Bounds on the spin states of a dimer of σ-, π- and δ-bonded ions with four electrons

The cluster has eight orbitals and four electrons, with model parameters in eV:
- ion A: orbitals σ, π, π′ and δ at ε = 0, with σ raised by 0.3; U = 2, J = 0.3
- ion B: orbitals σ, π, π′ and δ at ε = −2, with σ raised by 0.3; U = 2, J = 0.3
Each atom has Σ εᵢnᵢ + U Σ nᵢ↑nᵢ↓, plus Kanamori's (U − 5J/2)nᵢnⱼ − 2J Sᵢ·Sⱼ + J(c†ᵢ↑c†ᵢ↓cⱼ↓cⱼ↑ + h.c.) for each pair of its orbitals. The hopping −t Σσ (c†ᵢσ cⱼσ + h.c.) has t = 2 for A(σ)–B(σ); t = 1 for A(π)–B(π) and A(π′)–B(π′); t = 0.25 for A(δ)–B(δ).

E(S) is this finite model's lowest energy with total spin S, measured from −2.7 eV, the rounded minimum without hopping. Which spin is lowest, and how much of the Hilbert space does a proof need?

Bounds are rounded outwards (lower ones down, upper ones up). Unless stated otherwise, differences and percentages come from the printed numbers.

Write n(s) for an atom with n electrons and spin s. The atomic multiplets used below are
- A: 0(0) at 0; 1(1/2) at 0 and 0.3; 2(1) at 1.4; 2(0) at 2, 2.080 and 3.120
- B: 2(1) at −2.9 and −2.6; 2(0) at −2.3 and −2; 3(3/2) at −2.4; 3(1/2) at −1.5 and −0.6; 4(1) at 0.824; 4(0) at 1.424

Sort the states of spin S into classes by the multiplet on each atom. If a state's parts have lengths xₖ, then ⟨H⟩ ≥ Σ fₖxₖ² − 2Σ τₖₗxₖxₗ, where fₖ is class k's atomic energy and τₖₗ, for l < k, is the norm of the hopping between two classes. So this comparison matrix's lowest eigenvalue bounds E(S) from below. H also conserves the parity of the electron count in each of {A(σ), B(σ)}, {A(π), B(π)}, {A(π′), B(π′)} and {A(δ), B(δ)}, so each parity sector can have its own matrix, and E(S) is at least the least of their bounds. Numerically a lowest state lies in (even, odd, odd, even) for S = 0 and 1. There the matrix has 20 classes for S = 0 and 26 classes for S = 1, of which the table lists the main ones.

class | A B | f | τ to earlier rows, S = 0 | τ to earlier rows, S = 1 | x² at the bound, S = 1 | true weight
1 | 1(1/2) 3(3/2) | 0.6 | no such state | – | 0.151 | 0.230
2 | 1(1/2) 3(1/2) | 1.2 | – | – | 0.078 | 0.066
3 | 1(1/2) 3(1/2) | 1.5 | – | – | 0.091 | 0.076
4 | 2(1) 2(1) | 1.5 | 1.41 to 2, 1.22 to 3 | 0.816 to 1, 1.15 to 2, 1.00 to 3 | 0.127 | 0.140
5 | 2(0) 2(1) | 1.88 | no such state | 1.63 to 1, 0.333 to 2, 1.15 to 3 | 0.054 | 0.057
6 | 1(1/2) 3(1/2) | 2.1 | 2.00 to 4 | 1.63 to 4, 0.236 to 5 | 0.084 | 0.087
7 | 2(0) 2(1) | 2.1 | no such state | 1.15 to 1, 0.816 to 2, 0.707 to 3, 1.15 to 6 | 0.069 | 0.060
8 | 2(1) 2(0) | 2.1 | no such state | 0.816 to 2, 1.22 to 3, 1.15 to 6 | 0.052 | 0.052
9 | 2(0) 2(0) | 2.48 | 0.333 to 2, 2.00 to 3, 0.236 to 6 | no such state | – | –
10 | 2(0) 2(0) | 2.7 | 0.816 to 2, 1.22 to 3, 1.15 to 6 | no such state | – | –
11 | 2(0) 2(1) | 2.92 | no such state | 1.63 to 1, 0.333 to 2, 1.15 to 3, 0.236 to 6 | 0.039 | 0.041
12 | 2(0) 2(0) | 3.52 | 0.333 to 2, 2.00 to 3, 0.236 to 6 | no such state | – | –
13 | 0(0) 4(1) | 3.524 | no such state | 2.13 to 1, 0.442 to 2, 1.51 to 3, 1.29 to 6 | 0.055 | 0.074
14 | 0(0) 4(0) | 4.124 | 0.442 to 2, 2.61 to 3, 1.29 to 6 | no such state | – | –
the rest | … | … | … | … | 0.200 | 0.117

With their entries unrounded, the whole matrices' lowest eigenvalues are at least −3.864 and −4.347. Next, keep all states below a cut in f. Alone they give an upper bound. Keeping their coupling to the rest, whose own block is replaced by floors from its comparison matrix, gives a lower bound. For S = 1 the cuts keep 40, 255, 347 and 363 of 378 states. The last row is a verified diagonalization, and the others took 1.1 s in all.

method | E(0) | E(1)
classes by charge alone | ≥ −4.320 | ≥ −4.824
classes by multiplet | ≥ −6.967 | ≥ −6.813
classes by multiplet and parity | ≥ −4.675 | ≥ −4.518
cut at 1 eV | [−4.675, −0.429] | [−4.518, −0.554]
cut at 3 eV | [−3.795, −1.693] | [−3.986, −2.370]
cut at 6 eV | [−3.316, −2.988] | [−3.583, −3.329]
cut at 10 eV | [−3.279, −3.242] | [−3.582, −3.548]
all states | [−3.2787, −3.2786] | [−3.5812, −3.5811]

For S = 1 the multiplet bound in the sector shown misses the last row's upper end by 0.7659 eV, or 21% of |E(1)|, which measures the gain from hopping. Making the true state's couplings between classes all negative accounts for 63% of the unrounded slack; that part is interference around loops of classes. Finer classes needn't help: for S = 0 and 1, splitting the charge classes by multiplet lowers the bound. The ground state is a triplet, as the same diagonalization puts the spins not shown at or above −3.03 eV, and the singlet is 302.4 to 302.6 meV higher. Given its upper bound, the rows down to the cut at 6 eV already exclude the other spin shown. Comparing the bounds by multiplet and parity with each other would wrongly favour S = 0.

With every hopping scaled, the bound by multiplet and parity and a Lanczos vector give these brackets.

factor | E(0) | E(1) | width/|E(1)|
0.25 | [0.205, 0.403] | [−0.248, −0.136] | 82%
0.5 | [−1.248, −0.590] | [−1.542, −0.927] | 66%
1.5 | [−8.294, −6.104] | [−7.677, −6.398] | 20%
2 | [−11.984, −8.988] | [−10.938, −9.278] | 18%